Ising triangular-lattice fragment of five spins with a mode that reaches one spin

With Pauli matrices X, Y, Z, and no cut-off on the quanta, whose energy is the unit,
H = h + a†a + gV(a + a†), g = 2,
h = 0.5(X₁ + X₂ + X₃ + X₄ + X₅) − 0.25(Z₁Z₂ + Z₁Z₃ + Z₂Z₃ + Z₃Z₄ + Z₃Z₅ + Z₄Z₅),
V = Z₁.
Enclose the lowest energy E.

Bounds are rounded outwards (lower ones down, upper ones up). Gaps come from the printed numbers.

h has the lowest level −2.741. With |A|² = A†A, dropping |a + gV|² leaves h − 4V² ≥ −6.742, where
V² = 1.
The bound ignores the commutators
C = [h, V] = −iY₁,
D = [V, C] = −2X₁,
C†C = 1.

Eigenstates have ⟨[H, Va]⟩ = ⟨(C − V)a − gV²⟩ = 0. Adding cg times this and its adjoint turns the square into |a + g(1 − c)V − gcC|², and leaves h − g²[(1 + c²)V² − c(1 − c)D + c²C†C]. Its lowest level, a lower bound on E for any c, is at least −6.607 at c = 0.02, −6.548 at 0.03, −6.447 at 0.05, −6.583 at 0.1 and −6.940 at 0.15 (near the best of eleven values tried, 8 ms in all). For c = 0.05 the operator is
h − 4.01V² + 0.19D − 0.01C†C = −4.02 + 0.12X₁ + 0.5(X₂ + X₃ + X₄ + X₅) − 0.25(Z₁Z₂ + Z₁Z₃ + Z₂Z₃ + Z₃Z₄ + Z₃Z₅ + Z₄Z₅).

The adiabatic bound works with the coordinate q = (a + a†)/2 instead. The zero-point energy of an oscillator of frequency κ gives a†a ≥ (1 − κ²)q² − (1 − κ)/2, and what is left can be minimized at each q. The lowest level of h + 4qV is concave in q, so it lies above its chords, and its slope is at most 4 in size. At q = 0, ±0.4, …, ±2.4 it is at least −2.742, −4.014, −5.584, −7.173, −8.767, −10.364, −11.961. With κ = 0.05 the worst piece is −2.379 − 3.9925q + 0.9975q² − 0.475, at q ≈ 2.001, so E ≥ −6.850. A finer and wider grid gives −6.849 at κ = 0.05, and a coherent state at q = 2 gives E ≤ −6.363.

Ritz gives −4.037 with 1 quantum, −4.836 with 2, −5.742 with 4, −6.303 with 8 and −6.364192 with 16. From below, E ≥ x if every 32×32 pivot Fₙ = h + n − x − (n + 1)g²VFₙ₊₁⁻¹V is positive, where a completed square shows Fₙ ≥ n/2 for large n. With that and Ritz at 37 quanta, E is in [−6.3642031, −6.3642030] (50 ms). Relative to the shift from h's level (≈ 3.62) the gaps are 10% (square), 2.3% (commutator) and 13% (adiabatic).

uncertified means | h | D
lowest level at c = 0 | −2.74 | 1.79
at c = 0.05 | −2.70 | 1.44
Ritz state, with ⟨a†a⟩ ≈ 4.0 | −2.38 | 0.13

As g varies, with the lower bounds on the left:
g | square | commutator (c) | adiabatic (κ) | E | coherent state
0.5 | −2.992 | −2.940 (0.25) | −3.059 (0.6) | [−2.891, −2.890] | −2.765
1 | −3.742 | −3.552 (0.2) | −3.842 (0.25) | [−3.457, −3.456] | −3.401
1.5 | −4.992 | −4.704 (0.1) | −5.097 (0.1) | [−4.631, −4.630] | −4.623
2 | −6.742 | −6.447 (0.05) | −6.849 (0.05) | [−6.365, −6.364] | −6.363
3 | −11.742 | −11.379 (0.03) | −11.853 (0.05) | [−11.356, −11.355] | −11.354
4 | −18.742 | −18.445 (0.02) | −18.852 (0) | [−18.353, −18.352] | −18.351